The mixture A₂₀B₁₀ in a one-dimensional trap, with contact forces

20 bosons A of mass 1 and ten bosons B of mass 1 move in ℝ, each with p²/2m + ½mx² (ħ = ω = 1). A pair at distance r has V = 0.05δ(r) for AA, V = −0.15δ(r) for AB and V = 0.05δ(r) for BB. E is the ground-state energy.

Bounds, including those on the pairs' levels, are rounded outwards (lower ones down, upper ones up). The gap and percentages come from the printed numbers.

The total mass is 20 + 10 = 30. Post's identity makes H − 1/2 a sum of pair terms ½wp² + ½kr² + V, with k = mm′/30 and w = (m + m′)²/(30mm′). For gδ(r) the lowest level is η√(wk), where 2Γ(¾ − η/2)/Γ(¼ − η/2) = −γ and γ = g/(w³k)^¼.
pair | number | k | w | √(wk) | γ | η | level ≥
AA | 190 | 1/30 | 2/15 | 0.06667 | 0.5303 | 0.7450 | 0.0496
AB | 200 | 1/30 | 2/15 | 0.06667 | −1.591 | −1.1814 | −0.0788
BB | 45 | 1/30 | 2/15 | 0.06667 | 0.5303 | 0.7450 | 0.0496
So E ≥ 0.5 + 190 × 0.0496 − 200 × 0.0788 + 45 × 0.0496 = −3.6040.

The internal kinetic energy of A₂₀ and B₁₀ can be reshared, since any normalized mix of pᵢ − P/N, pⱼ − P′/N′ and two species' relative momentum is conjugate to r, with P and P′ their total momenta. A share s from N bosons of total mass M gives like pairs w = 4s/M, and n unlike pairs √w = Σ√(s(N − 1)²/Mn) + √((M + M′)²/30MM′n). A gives 0.211 (was 2/3) to AA and 0.789 (was 1/3) to AB; B gives 0.923 (was 2/3) to AB and 0.077 (was 1/3) to BB (40 ms to optimize).
pair | w, rounded down | √(wk) | γ | η | level ≥
AA | 0.211 × 1/5 ≥ 0.042200 | 0.03751 | 1.257 | 0.9546 | 0.0358
AB | [√(0.789 × 361/4000) + √(0.923 × 81/2000) + √(3/4000)]² ≥ 0.23773 | 0.08902 | −1.0311 | −0.3794 | −0.0338
BB | 0.077 × 2/5 ≥ 0.030800 | 0.03204 | 1.5916 | 1.0205 | 0.0326
Now E ≥ 0.5 + 190 × 0.0358 − 200 × 0.0338 + 45 × 0.0326 = 2.0090.

From above take exp(−½Σar²), with a = 0.027 for AA, 0.067 for AB and 0.028 for BB. A pair has ⟨r²⟩ = (1/2)R and ⟨δ⟩ = 1/√(πR), where R is its resistance in a network of conductances a. Modes within A have stiffness 20 × 0.027 + 10 × 0.067 = 1.21 and within B have stiffness 20 × 0.067 + 10 × 0.028 = 1.62. Energies are rounded up.
pair | R | (1/4)a(1/m + 1/m′) | (1/4)kR | ⟨V⟩ | all such pairs
AA | 2/1.21 ≈ 1.653 | 0.0135 | 0.0138 | 0.0220 | 9.3670
AB | (19/20)/1.21 + (9/10)/1.62 + 1/13.40 ≈ 1.415 | 0.0335 | 0.0118 | −0.0711 | −5.1600
BB | 2/1.62 ≈ 1.235 | 0.0140 | 0.0103 | 0.0254 | 2.2365
With the centre of mass, E ≤ 6.9435.

So 2.0090 ≤ E ≤ 6.9435. The gap 4.9345 is 25% of the trial state's Σ|⟨V⟩| = 19.5, and resharing closed 53% of Post's. Gaussians of the unrounded widths overshoot the reshared levels by totals of 1.2127 for AA, 3.2985 for AB and 0.4202 for BB, leaving 0.0031 for the trial state's extra kinetic energy and rounding. Attraction wins, as E is below the free 15.

Changing only AB gives:
V for AB | A's share to AB | Post | reshared | upper
0.15δ(r) | 0.44 | 25.756 | 25.861 | 29.715
−0.075δ(r) | 0.62 | 10.576 | 11.679 | 13.580
−0.3δ(r) | 0.923 | −55.024 | −26.312 | −9.771